Josephson array at offset charge 1/4 on the triangular lattice: moment bootstrap

On the infinite triangular lattice, each site has a phase θ and an integer charge n = −i∂/∂θ. A site has 6 neighbours. With ν = n − 1/4 and θ_ij = θ_i − θ_j,
H = ½ Σ ν_i² − 0.05 Σ_⟨ij⟩ cos θ_ij.
Bound the ground-state energy per site, e.

Bounds and proved ranges are rounded outwards (lower ends down, upper ends up). Gaps come from the rounded bounds.

A first lower bound is an uncertainty relation. Let C + iS = 0.05 Σ_j exp i(θ − θ_j) around a site, so that C² + S² ≤ 0.09. For A = ν − i(0.8)S, A†A ≥ 0 reads ν² ≥ 0.8C − 0.64S². A site's energy is at least ½ν² − ½C ≥ 0.32C² − 0.1C − 0.0288, so e ≥ −0.037. Using instead ν² ≥ 1/16 and C ≤ 0.3 gives −0.11875.

Trial states give the upper bounds 1/32 from mean-field theory, which has n = 0; 0.02959 from a product of clusters of 4 sites. A pair gas starts from n = 0 everywhere, with energy 0.03125. Exciting a bond to the normalized first-order correction to its two sites costs Δ = 1, with matrix element τ = 0.03536. Let ψ be the square root of a distribution that excites disjoint bonds with weight y² each, y = 0.035. As ψ ≥ 0 and no off-diagonal element of H is positive, other hops can be dropped, and a bond that is excited with probability w adds at most w(Δ − 2τ/y). The monomer–dimer recursion gives w ≥ 0.001208. With 3 bonds per site that adds at most −0.00369, so e ≤ 0.02756.

The bootstrap works with the moments of a large periodic lattice's ground state, which stays a ground state when averaged over the space group, complex conjugation and the global phase. Let 1 be a neighbour of site 0, with a prime for another such neighbour, and average over the choices. Products are Weyl-ordered. Then
e = ½⟨ν²⟩ − 0.15⟨cos(θ₀ − θ₁)⟩.
Minimizing this under constraints that the ground state obeys gives a lower bound. For any operators O, the matrix ⟨O†O′⟩ is positive (positivity), and ⟨[H, O]⟩ = 0 (stationarity). As no O can lower the energy, the matrix G(O, O′) = ½⟨O†[H, O′] + O′†[H, O]⟩ is positive too (stability). For example,
⟨[H, ν₀ exp i(θ₀ − θ₁)]⟩ = −0.025 − (1/8)⟨cos(θ₁ − θ₁′)⟩ − ⟨ν₀ν₁ cos(θ₀ − θ₁)⟩ + ⟨ν₀² cos(θ₀ − θ₁)⟩ + 0.025⟨cos(2θ₀ − 2θ₁)⟩ + (1/8)⟨cos(2θ₀ − θ₁ − θ₁′)⟩ = 0
G(exp(iθ), exp(iθ)) = 1/2 + ⟨ν⟩
G(exp(−iθ), exp(−iθ)) = 1/2 − ⟨ν⟩
G(exp i(θ₀ − θ₁), exp i(θ₀ − θ₁)) = 1

The first rung is positivity for the operators 1, ν₀, and ν_j and exp ±iθ_0j for the 6 neighbours j of site 0. Later rungs add stationarity and stability, which grow with the moments in use, and these groups of operators (not counting any that the first rung has):
phases (19 operators): exp iθ within two steps
far (60 operators): ν and exp iθ_ij on bonds with an end within one step
two-step (54 operators): exp iθ_ik for two-step paths ijk that contain site 0
doubles (12 operators): exp 2iθ_ij on bonds at site 0
kicks (76 operators): exp iθ_i times 1, ν_i, ν_j or exp iθ_ij, and adjoints, on the same bonds
currents (24 operators): ν_i exp ±iθ_ij there
integers: ⟨O†N(N − 1)O′⟩ is positive for phase factors O, as N = n₀ or n₀ + n_j is a whole number
Each dual certificate is checked in interval arithmetic. Its residual is controlled by a priori bounds from ⟨ν²⟩ ≤ 0.37, which holds because e is at most the energy of n = 0.

Each row keeps the earlier constraints. Where there was a choice, the first column shows the gap that each candidate would leave, and the best was taken. Gaps to 0.02756 are relative to the best trial state's gain over the state n = 0, which is 1/32 − 0.02756 = 0.00369.
gap if added | added | moments | largest matrix | e ≥ | gap | seconds (other candidates excluded)
– | first rung | 16 | 20 | −0.01969 | 1280% | 0.02
phases 1280%, far 1245%, two-step 1082%, doubles 1126%, kicks 914%, currents 916%, integers 526%, stationarity 1280%, stability 1280% | integers | 84 | 20 | 0.00814 | 526% | 0.05
phases 471%, far 449%, two-step 262%, doubles 455%, kicks 94%, currents 85%, stationarity 407%, stability 526% | currents | 91 | 44 | 0.02444 | 85% | 0.07
phases 82%, far 73%, two-step 50%, doubles 78%, kicks 80%, stationarity 76%, stability 85% | two-step | 480 | 98 | 0.02571 | 50% | 0.7
phases 50%, far 49%, doubles 49%, kicks 50%, stationarity 44%, stability 50% | stationarity | 480 | 98 | 0.02593 | 44% | 0.7
phases 44%, far 43%, doubles 41%, kicks 44%, stability 44% | doubles | 518 | 110 | 0.02603 | 41% | 0.7
phases 41%, far 39%, kicks 41%, stability 41% | far | 628 | 158 | 0.02612 | 39% | 1
phases 39%, kicks 39%, stability 39% | phases | 628 | 158 | 0.02612 | 39% | 2
kicks 39%, stability 39% | kicks | 628 | 158 | 0.02612 | 39% | 2
– | stability | 692 | 158 | 0.02612 | 39% | 2
The last rung has 31 stationarity equations. Its gap is 878% without integers, 70% without currents, 56% without two-step, 48% without stationarity, 41% without doubles, 41% without far and still 39% without any one of phases, stability or kicks.

Some optimal moments of the first and last rungs follow. They are uncertified, and quantities at an optimum use their unrounded values. Extremizing a moment on the last rung, with the energy held below the best trial state's, proves a range for it. A dash marks a first-rung moment that isn't in e.
moment | first rung | last rung | proved range
⟨ν⟩ | – | −0.245 | −0.255 to −0.213
⟨ν²⟩ | 0.039 | 0.081 | 0.068 to 0.103
⟨cos(θ₀ − θ₁)⟩ | 0.26 | 0.10 | 0.04 to 0.16
⟨ν₀ν₁⟩ | – | 0.057 | 0.039 to 0.063
⟨cos(2θ₀ − 2θ₁)⟩ | – | −0.001 | −0.014 to 0.012
The bounds leave open whether the mean charge ⟨n⟩ = ⟨ν⟩ + 1/4 is exactly 0. In all, 0.02612 ≤ e ≤ 0.02756. Fitted to the last rung's moments, the operator A ≈ ν₀ + 0.25 − 0.066i Σ_j sin θ_0j + 0.0042i Σ_j sin 2θ_0j has ⟨A†A⟩ = 0.0019 before rounding, against 0.081 for its first term alone, so its square is a nearly tight constraint.

With integers, currents, two-step, stationarity and doubles added, at other Josephson couplings:
factor | e ≥ | trial state's e | ⟨ν⟩
1/4 | 0.031003 | 0.031016 | −0.25006 to −0.24991
1/2 | 0.03019 | 0.03032 | −0.2505 to −0.2488
2 | −0.013 | 0.008 | −0.29 to 0.13
4 | −0.160 | −0.125 | −0.28 to 0.24